The magnetization curve of the spin-(½, 3/2) Heisenberg zigzag ladder with unequal legs

Each cell n ∈ ℤ has spins aₙ and bₙ of lengths ½ and 3/2 (ħ = 1), and

H = H₀ − h Sᶻ_total, with H₀ = Σₙ [aₙ·bₙ + bₙ·aₙ₊₁ + 0.5 aₙ·aₙ₊₁ + 1.5 bₙ·bₙ₊₁].

Bound M, the ground state's Sᶻ per cell, for h ≥ 0.

Bounds on energies, M and h are rounded outwards (lower ones down, upper ones up). Widths come from the printed bounds.

Let e(h) be the ground-state energy per cell. At h = 7, the translates of

K = 0.5 a₂·b₂ + 0.5 a₃·b₃ + 0.5 b₁·a₂ + 0.5 b₂·a₃ + 0.5 a₂·a₃ + 0.75 b₁·b₂ + 0.75 b₂·b₃ − 3.5 aᶻ₂ − 3.5 aᶻ₃ − 1.75 bᶻ₁ − 3.5 bᶻ₂ − 1.75 bᶻ₃

add up to H. The lowest sectors of K begin at −9.283 for total Sᶻ = 3/2 (38 states), −9.991 for 5/2 (25), −10.339 for 7/2 (13) and −10.042 for 9/2 (5). So e(7) ≥ −10.339.

Below, L ≤ e comes in the same way from clusters of up to eight spins, with optimized weights. These are separate certificates, which are not printed, and L(7) = −10.166 improves on the bound from K. A matrix-product state with ⟨H₀⟩ ≤ ε and magnetization m (both rounded safely) gives e ≤ U = ε − hm, rounded up. Reversing all spins shows that M ≥ 0 for h > 0. A ground state at h is a trial state at h′, so (h′ − h)M ≤ U(h) − L(h′), and the best h′ on each side gives the last column. A cluster certificate proves M = 2 for h > 10.001.

h | ε | m | U | L | proved M
0 | −4.5679 | 0 | −4.5679 | −4.816 | within ±0.39
1 | −4.2087 | 0.5 | −4.7087 | −4.952 | 0 to 0.69
2 | −4.0881 | 0.5626 | −5.2133 | −5.44 | 0.26 to 0.82
3 | −3.6858 | 0.7242 | −5.8584 | −6.076 | 0.45 to 0.98
4 | −3.1288 | 0.8833 | −6.662 | −6.841 | 0.61 to 1.13
5 | −2.3945 | 1.0464 | −7.6265 | −7.804 | 0.78 to 1.27
6 | −1.4775 | 1.2131 | −8.7561 | −8.907 | 0.95 to 1.41
7 | −0.3764 | 1.3824 | −10.0532 | −10.166 | 1.14 to 1.59
8 | 0.9242 | 1.5558 | −11.5222 | −11.638 | 1.35 to 1.73
9 | 2.4268 | 1.7325 | −13.1657 | −13.25001 | 1.52 to 1.84
10 | 5.00001 | 2 | −14.99999 | −15.00001 | 1.74 to 2
11 | 5 | 2 | −17 | −17 | 2

The trial magnetization rises at every step of this grid until it saturates.

At h = 5, the rows 4 and 7 give (−6.841 + 7.6265)/1 ≤ M ≤ (−7.6265 + 10.166)/2. That interval depends on the cluster (a run of sites in the order a₁, b₁, a₂, …) as follows. The row b₁…b₃ beats the −10.339 of K on the same cluster, because K has simple weights in place of the optimal ones.

best of up to three clusters of each length, by the sum of both L | L(4) | L(7) | M(5) | width, as a part of saturation | time
a₁…b₂ | −7.50001 | −10.50001 | 0.12 to 1.44 | 66% | 0.07 s
b₁…b₃ | −6.986 | −10.326 | 0.64 to 1.35 | 36% | 0.2 s
a₁…b₃ | −6.986 | −10.325 | 0.64 to 1.35 | 36% | 0.5 s
b₁…b₄ | −6.842 | −10.166 | 0.78 to 1.27 | 25% | 0.9 s
first table (up to 8 spins) | −6.841 | −10.166 | 0.78 to 1.27 | 25% | 2 s

The rounded table can't prove an exactly flat plateau, but it limits how wide one can be. A state of magnetization M has ⟨H₀⟩ ≥ L + hM for every row of the first table. To be a ground state it must lie at or below every trial energy, which is possible only between the fields listed here for chosen values of M.

M | ⟨H₀⟩ ≥ | lowest h | highest h
0 | −4.816 | 0 | (−4.2087 + 4.816)/0.5 ≤ 1.22
1 | −2.804 | (−2.804 + 3.6858)/(1 − 0.7242) ≥ 3.19 | (−1.4775 + 2.804)/(1.2131 − 1) ≤ 6.23